Effective mass along ∇x from the ground state's density, in a tetragonal lattice with space group P4/mbm

In the infinite continuum, H = −∇² + (∇²√ρ)/√ρ has ground state √ρ, where

ρ = 1 + 0.15 C₁ + 0.4 C₂
C₁ = cos z
C₂ = sin 2x sin y cos z − sin x sin 2y cos z

The coordinates are the phases of the reciprocal basis vectors, in which ∇² = ∂x² + ∂y² + 1.5∂z². For small k along ∇x the lowest band is φ|k|². Bound φ = m/m*, which is also a mean-field condensate's superfluid fraction at this density.

Bounds are rounded outwards (lower ones down, upper ones up). Percentages come from the printed numbers.

For periodic u, the state √ρ exp(iκ(x + u)) has energy κ²J, where J = ⟨ρ|∇(x + u)|²⟩ is a mean over the cell. The best u is exact to order κ², so φ = min J. Subdividing the cell proves 0.23 ≤ ρ ≤ 1.77, so φ ≥ 0.23. By Cauchy–Schwarz, any conserved current also gives a lower bound. A uniform one gives φ ≥ 1/⟨1/ρ⟩ ≥ 0.93, and straight streamlines (Leggett) the mean of each line's harmonic mean, φ ≥ 0.95. At fixed x, ρ averages to 1, so no u(x) improves on φ ≤ 1.

Any u has a residual r = ∇·ρ∇(x + u), and correcting it would lower J by exactly ⟨r (−∇·ρ∇)⁻¹ r⟩. Replacing ρ there by its extremes puts the minimum between J − R/0.23 and J − R/1.77, where R = ⟨r (−∇²)⁻¹ r⟩. These 22 waves are needed, with −∇²f = tf:

wave | t | mean square
f₁ = cos 2x sin y cos z | 6.5 | 1/8
f₂ = cos x sin 2y cos z | 6.5 | 1/8
f₃ = sin x cos y | 2 | 1/4
f₄ = sin 2x | 4 | 1/2
f₅ = cos 2x sin y | 5 | 1/4
f₆ = cos x sin 2y | 5 | 1/4
f₇ = sin x cos y cos 2z | 8 | 1/8
f₈ = sin 3x cos y | 10 | 1/4
f₉ = sin 2x cos 2z | 10 | 1/4
f₁₀ = sin x cos 3y | 10 | 1/4
f₁₁ = cos 2x sin y cos 2z | 11 | 1/8
f₁₂ = cos x sin 2y cos 2z | 11 | 1/8
f₁₃ = sin 4x | 16 | 1/2
f₁₄ = sin 3x cos y cos 2z | 16 | 1/8
f₁₅ = sin x cos 3y cos 2z | 16 | 1/8
f₁₆ = sin 3x cos 3y | 18 | 1/4
f₁₇ = sin 4x cos 2y | 20 | 1/4
f₁₈ = sin 2x cos 4y | 20 | 1/4
f₁₉ = sin 4x cos 2z | 22 | 1/4
f₂₀ = sin 3x cos 3y cos 2z | 24 | 1/8
f₂₁ = sin 4x cos 2y cos 2z | 26 | 1/8
f₂₂ = sin 2x cos 4y cos 2z | 26 | 1/8

∇x·∇C₁ = 0 and ∇x·∇C₂ = 2 f₁ − f₂. So u = 0 has r = 0.8 f₁ − 0.4 f₂ and R = 0.8²×(1/8)/6.5 + 0.4²×(1/8)/6.5 ≈ 0.01538, giving 0.933 ≤ φ ≤ 0.992, which gains nothing from below. Next vary u in f₁ and f₂.

−∇·(C₁∇f₁) = (5/2) f₅ + 4 f₁₁
−∇·(C₂∇f₁) = (1/8) f₃ + (1/2) f₇ − (5/8) f₈ − (5/8) f₁₀ + f₁₃ − f₁₄ − f₁₅ + (9/8) f₁₆ − (5/4) f₁₇ + (11/8) f₁₉ + (3/2) f₂₀ − (13/8) f₂₁
−∇·(C₁∇f₂) = (5/2) f₆ + 4 f₁₂
−∇·(C₂∇f₂) = (1/8) f₃ − (1/4) f₄ + (1/2) f₇ + (5/8) f₈ − (5/8) f₉ − (5/8) f₁₀ + f₁₄ − f₁₅ − (9/8) f₁₆ + (5/4) f₁₈ − (3/2) f₂₀ + (13/8) f₂₂

With coefficients c₁ and c₂, J = 1 − 0.2 c₁ + 0.1 c₂ + 0.8125 c₁² + 0.8125 c₂². Near its minimum, u = 0.12 f₁ − 0.06 f₂ has J ≈ 0.98463 and
r = 0.02 f₁ − 0.01 f₂ − 0.003 f₃ − 0.006 f₄ − 0.045 f₅ + 0.0225 f₆ − 0.012 f₇ + 0.045 f₈ − 0.015 f₉ + 0.015 f₁₀ − 0.072 f₁₁ + 0.036 f₁₂ − 0.048 f₁₃ + 0.072 f₁₄ + 0.024 f₁₅ − 0.081 f₁₆ + 0.06 f₁₇ + 0.03 f₁₈ − 0.066 f₁₉ − 0.108 f₂₀ + 0.078 f₂₁ + 0.039 f₂₂.
Then R ≈ 0.000691 (its largest parts being 15% from f₅, 13% from f₁₆ and 10% from f₁₃), so 0.9816 ≤ φ ≤ 0.9843. The best u has the symmetry of ∇x·∇ρ, and all such waves up to a cutoff give:

symmetrized waves in u | J ≤ | φ ≥ | φ ≤ | width/(1 − φ) | time
10 with t ≤ 6.5 | 0.9845 | 0.9819 | 0.9842 | 14% | 1 ms
23 with t ≤ 11.5 | 0.9844 | 0.9823 | 0.9841 | 11% | 1 ms
51 with t ≤ 21.5 | 0.98401 | 0.98314 | 0.98390 | 4.7% | 6 ms
117 with t ≤ 38.5 | 0.983783 | 0.983715 | 0.983774 | 0.36% | 2 ms
263 with t ≤ 66.5 | 0.9837622 | 0.9837571 | 0.9837616 | 0.028% | 14 ms
516 with t ≤ 106 | 0.98376057 | 0.98376014 | 0.98376052 | 0.0023% | 33 ms

So 1.01650755 ≤ m*/m ≤ 1.01650795. Second order in ρ − 1 gives 1 − 0.01538, which is provably too high, by about 5.3% of 1 − φ. Along ∇z, φ lies in [0.9786, 0.9787], so that direction is heavier.

Changing the modulation gives:

ρ | second order | certified φ
1 + 0.075 C₁ + 0.2 C₂ | 0.9962 | [0.9961, 0.9962]
1 + 0.4 C₂ | 0.9846 | [0.9840, 0.9841]
1 + 0.15 C₁ | 1 | 1